Conserved strings in the XY model on an open chain of four sites

Each site has a spin ½ with Pauli matrices X, Y, Z, and a string is a product of these. Find the lowest eigenvalue E₀, and the next, of
  (a) H = 3X₁X₂ + 3X₂X₃ + 3X₃X₄ + 3Y₁Y₂ + Y₂Y₃ + 3Y₃Y₄
  (b) H = X₁X₂ + X₂X₃ + X₃X₄ − 2Y₁Y₂ + Y₂Y₃ − 2Y₃Y₄
  (c) H = 3X₁X₂ + X₂X₃ + 3X₃X₄ + Y₁Y₂ + 4Y₂Y₃ + Y₃Y₄

Lower bounds are rounded down. Percentages come from the rounded numbers as printed.

(a) A sum Σ aP of mutually anticommuting strings squares to Σ a², so it is at least −√(Σ a²). Splitting the terms into such groups,
  3X₂X₃ + 3Y₃Y₄ ≥ −√(9 + 9) = −3√2
  Y₂Y₃ + 3X₃X₄ ≥ −√(1 + 9) = −√10
  3X₁X₂ + 3Y₁Y₂ ≥ −6 (term by term)
and E₀ ≥ −6 − 3√2 − √10 ≥ −13.4050.

The independent strings q₁ = X₁X₂X₃X₄ and q₂ = Y₁Y₂Y₃Y₄ commute with each other and with every term, so each can be set to ±1. Since X₃X₄ = q₁·X₁X₂, Y₃Y₄ = q₂·Y₁Y₂,
  H = (3 + 3q₁)X₁X₂ + Y₂Y₃ + 3X₂X₃ + (3 + 3q₂)Y₁Y₂.
Here X₁X₂ and Y₂Y₃ anticommute, and X₂X₃ and Y₁Y₂ anticommute, while the two groups commute. In a sector both groups and their product are traceless, so each gives a square root with either sign.

Each row is a sector. Its lowest level is the constant, if any, minus the length of each vector of coefficients.
q₁ q₂ | coefficients of X₁X₂, Y₂Y₃ | coefficients of X₂X₃, Y₁Y₂ | lowest level
+ + | (6, 1) | (3, 6) | −3√5 − √37 ≈ −12.791
+ − | (6, 1) | (3, 0) | −3 − √37 ≈ −9.083
− + | (0, 1) | (3, 6) | −1 − 3√5 ≈ −7.708
− − | (0, 1) | (3, 0) | −4

Each choice of the q's and of the roots' signs holds one state. So E₀ = −3√5 − √37 ≈ −12.7910, with one state. The next level is −3 − √37, and the gap is −3 + 3√5 ≈ 3.7082. The first bound was 4.8% too low.

(b) Grouping the terms,
  X₂X₃ − 2Y₃Y₄ ≥ −√(1 + 4) = −√5
  Y₂Y₃ + X₃X₄ ≥ −√(1 + 1) = −√2
  X₁X₂ − 2Y₁Y₂ ≥ −3 (term by term)
and E₀ ≥ −3 − √2 − √5 ≥ −6.6503.

As before,
  H = (1 + q₁)X₁X₂ + Y₂Y₃ + X₂X₃ + (−2 − 2q₂)Y₁Y₂.

q₁ q₂ | coefficients of X₁X₂, Y₂Y₃ | coefficients of X₂X₃, Y₁Y₂ | lowest level
+ + | (2, 1) | (1, −4) | −√5 − √17 ≈ −6.359
+ − | (2, 1) | (1, 0) | −1 − √5 ≈ −3.236
− + | (0, 1) | (1, −4) | −1 − √17 ≈ −5.123
− − | (0, 1) | (1, 0) | −2

Each choice of the q's and of the roots' signs holds one state. So E₀ = −√5 − √17 ≈ −6.3592, with one state. The next level is −1 − √17, and the gap is −1 + √5 ≈ 1.2361. The first bound was 4.6% too low.

(c) Grouping the terms,
  X₂X₃ + Y₃Y₄ ≥ −√(1 + 1) = −√2
  4Y₂Y₃ + 3X₃X₄ ≥ −√(16 + 9) = −5
  3X₁X₂ + Y₁Y₂ ≥ −4 (term by term)
and E₀ ≥ −9 − √2 ≥ −10.4143.

As before,
  H = (3 + 3q₁)X₁X₂ + 4Y₂Y₃ + X₂X₃ + (1 + q₂)Y₁Y₂.

q₁ q₂ | coefficients of X₁X₂, Y₂Y₃ | coefficients of X₂X₃, Y₁Y₂ | lowest level
+ + | (6, 4) | (1, 2) | −√5 − 2√13 ≈ −9.447
+ − | (6, 4) | (1, 0) | −1 − 2√13 ≈ −8.211
− + | (0, 4) | (1, 2) | −4 − √5 ≈ −6.236
− − | (0, 4) | (1, 0) | −5

Each choice of the q's and of the roots' signs holds one state. So E₀ = −√5 − 2√13 ≈ −9.4472, with one state. The next level is −1 − 2√13, and the gap is −1 + √5 ≈ 1.2361. The first bound was 10% too low.